Which of these steps are valid? Checking proposed lower bounds for the ²D° energy of Nb³⁴⁺

In Nb³⁴⁺, N = 7 electrons move around a fixed nucleus of charge Z = 41. In atomic units their nonrelativistic Hamiltonian is H = Σ h_i + Σ 1/r_ij, with h = −½∇² − Z/r and the second sum over the 21 pairs. We bound E, the lowest energy with total spin S = 1/2, orbital angular momentum L = 2 and odd parity, in the continuum and not just in a basis set. H conserves those and the z components of S and L, so we fix them all. States and levels of H always mean those of this sector. Working is shown rounded, but the final bounds have been verified in interval arithmetic from the exact integrals. Bounds on E are rounded outwards, and other bounds may be too. Some working uses unrounded values, so its last digits may not match, and a number printed as zero may only be small.

Shells and pairs
The levels of h are −Z²/2n², which is −840.5 for the K shell (1s) and −210.125 for the L shell (2s and 2p). Call everything orthogonal to them external, or X. There h ≥ −Z²/18 = −93.4. The lowest occupation of the shells is K²L⁵, with a one-electron energy of −(13/8)Z² = −2731.625. Its only ²D° term comes from the configuration 1s² 2s² 2p³. Call it Φ. Here are the hydrogenic pair states, with the mean number of pairs that Φ has in each.
pair | number | ⟨r₁₂⟩ | ⟨1/r₁₂⟩
1s² ¹S | 1 | 0.05335 | 25.62
1s2s ¹S | 1 | 0.1505 | 9.505
1s2s ³S | 3 | 0.1527 | 7.705
1s2p ¹P° | 3/2 | 0.1246 | 10.65
1s2p ³P° | 9/2 | 0.1313 | 9.255
2s² ¹S | 1 | 0.2065 | 6.166
2s2p ¹P° | 3/2 | 0.1641 | 7.848
2s2p ³P° | 9/2 | 0.2172 | 5.445
2p² ¹S | 0 | 0.1666 | 8.889
2p² ³P | 3/2 | 0.1761 | 6.727
2p² ¹D | 3/2 | 0.1723 | 7.591
The pairs 2s² ¹S and 2p² ¹S have the same symmetry. The element between them is 0.04604 for r₁₂.

The upper bound
Summed over the pairs, the repulsion is 25.62 + 9.505 + 3·7.705 + (3/2)·10.65 + (9/2)·9.255 + 6.166 + (3/2)·7.848 + (9/2)·5.445 + (3/2)·6.727 + (3/2)·7.591 = 179.8, so the hydrogenic state has the energy −2551.8. With Z − q in place of Z in its orbitals, it has −(13/8)(Z² − q²) + 4.385(Z − q). That is least at q = 1.35, and gives E ≤ −2554.7. Hydrogenic orbitals with the separate charges 40.6 for 1s, 39.2 for 2s and 38.1 for 2p, made orthogonal in order of n, give E ≤ −2556.5.

A valid lower bound to start from
Bazley's inequality says that 1/r₁₂ ≥ Π(Π r₁₂ Π)⁻¹Π for any projector Π on pair states. For each pair we may choose Π according to where the other electrons are, since that commutes with everything that acts on the pair. Take Π to project on the KK, KL or LL pair states, whichever makes the number of K electrons 2. The resulting Hamiltonian conserves the occupation of the shells. With two K electrons, each pair within the K and L shells keeps a repulsion of 1/⟨r₁₂⟩. The exception is 2s² ¹S with 2p² ¹S, whose 2 × 2 matrix has to be inverted. That gives them 5.162 and 6.395, with −1.426 between them. All other pairs keep nothing.

Φ keeps a repulsion of 18.74 + 6.644 + 3·6.548 + (3/2)·8.026 + (9/2)·7.619 + 5.162 + (3/2)·6.095 + (9/2)·4.604 + (3/2)·5.680 + (3/2)·5.804 = 143.6, which gives an energy of −2588.0. Each other occupation that occurs in the sector has a floor under its energy.
occupation | one-electron energy ≥ | lowest term | repulsion kept | floor
K²L⁴X | −2614.9 | 1s² 2s² 2p² with 1s² 2p⁴ ³P | 106.6 | −2508.3
K²L³X² | −2498.2 | 1s² 2s² 2p with 1s² 2p³ ²P° | 75.4 | −2422.8
Of the remaining occupations that symmetry doesn't rule out, K²L²X³ has the lowest floor, −2331.6.
So −2588.1 ≤ E ≤ −2556.5. Here, as exercises, are some proposals for other steps that a proof might take. We set them knowing the answers, and any of them may be wrong on purpose. An operator inequality has to hold in every state, so one test function can refute it, but only an argument can confirm it.

Proposal 1
Turn a pair term into a one-electron term. If there are n 2p electrons, the number of pairs among them is at least 2.5n − 4.5.
Check: There are n(n − 1)/2 pairs. In Φ that is 3, against 3. Completing the square for any real n would need the constant 3²/2 = 4.5. But n is a whole number, and 2.5n − n(n − 1)/2 is then at most 4.5, which it reaches at n = 3. So the step is valid.

Proposal 2
For the pair state ψ = 2p² ¹D, use 1/r₁₂ ≥ w|ψ⟩⟨ψ| with w = 1/(⟨r₁⟩ + ⟨r₂⟩), from the orbitals' mean radii.
Check: Here w = 1/(0.1220 + 0.1220) = 4.10. The sharpest test is the function f = r₁₂ψ, for which the left side is ⟨f|1/r₁₂|f⟩ = ⟨r₁₂⟩ = 0.172 and the right side is w⟨r₁₂⟩² = 0.122. So the step is valid, and follows from Bazley's inequality, which keeps 1/0.1723 = 5.80.

Proposal 3
Keep part of the repulsion in all the other pair states too. With ψ = 1s2p ¹P°, V = 1/r₁₂ and Q = 1 − |ψ⟩⟨ψ|, use V ≥ 8.03|ψ⟩⟨ψ| + 0.3QVQ.
Check: Bazley's loss Δ = 10.65 − 1/0.1246 = 2.63 is a Schur complement: it is what the coupling QVψ costs when all of QVQ is there to resist it. With only 0.7 of QVQ left, the cost is Δ/0.7 = 3.75, and it is reached by f = [1 + c(r₁₂ − ⟨r₁₂⟩)]ψ with c = 1/(0.7⟨r₁₂⟩) = 11.5. So ψ can keep up to 6.900, and the step is false.

Proposal 4
Use a mean field. Let σ be 1/2 of the spherically averaged density of Φ, and U its potential. Since Coulomb energies are positive, Σ 1/r_ij ≥ Σ U(r_i) − ½∫σU.
Check: The whole density has the classical energy J = 231. So in Φ the right side has the mean (2·1/2 − 1/4)J = 173, and the left side 180. That looks fine. But put one electron at the nucleus, where U = 66.6, and the others far away and far apart. The left side tends to 0, and the right side to 66.6 − 57.8 = 8.84. So the step is false. The positive quantity includes each electron's energy with itself, which is infinite for a point. Onsager's repair spreads each electron over a sphere of radius a, averages U over it, and subtracts N/2a.

Proposal 5
Use Onsager's inequality, Σ 1/r_ij ≥ Σ (w∗σ)(r_i) − ½∫σ(w∗σ) − Nw(0)/2 for any charge σ, with w(r) = (1 − exp(−r²/0.035²))/r.
Check: This w is at most 1/r. The argument also needs the w-energy of the electrons minus σ to be nonnegative, so the Fourier transform of w must be nonnegative. That would make w largest at 0. But w(0) = 0, and two opposite unit charges a distance 0.035 apart have the energy w(0) − w(0.035) = −18.1. So the argument is false.

Proposal 6
Use Temple's inequality, E ≥ μ − σ²/(β − μ), where μ and σ² are the mean and variance of H in Φ. For the second level β, take the one-electron energy of K²L⁴X.
Check: Here μ = −2551.8 and σ² = 1674. With β = −2614.9, the formula gives −2525.3. The inequality needs β to be above μ, and no higher than the true second level. The second condition holds, since the repulsion is positive. But the first fails, and the result is above our upper bound, so the step is false. A better β is available. What we have proved is that H is at least −2508.4 on the sector's states orthogonal to Φ, so by the min-max principle its second level is at least that. With that β, Temple's inequality gives E ≥ −2590.4.

Proposal 7
Sharpen Bazley's inequality for the KL and LL pairs of Φ, by letting a pair that leaves its shells attract with strength κ = 9.3. Those pairs now lose Δ = 29.3 of their repulsion, and the parts of ψ/r₁₂ that leave their shells have a total squared norm of σ² = 582. The Schur complement cuts the loss to 1/(1/Δ + κ/σ²) = 20.0. Since −2508.3 − κ is still high enough, E ≥ −2578.7.
Check: The inequality for each pair is right. But a state pays κ once for every pair whose removal leaves the same shells as removing one of those pairs from K²L⁵. The lowest floor after paying is that of K²L⁴X, which has six such pairs, and falls to −2508.3 − 6·9.3 = −2564.1. That is still above the claim, so the result is valid, though its reason was incomplete.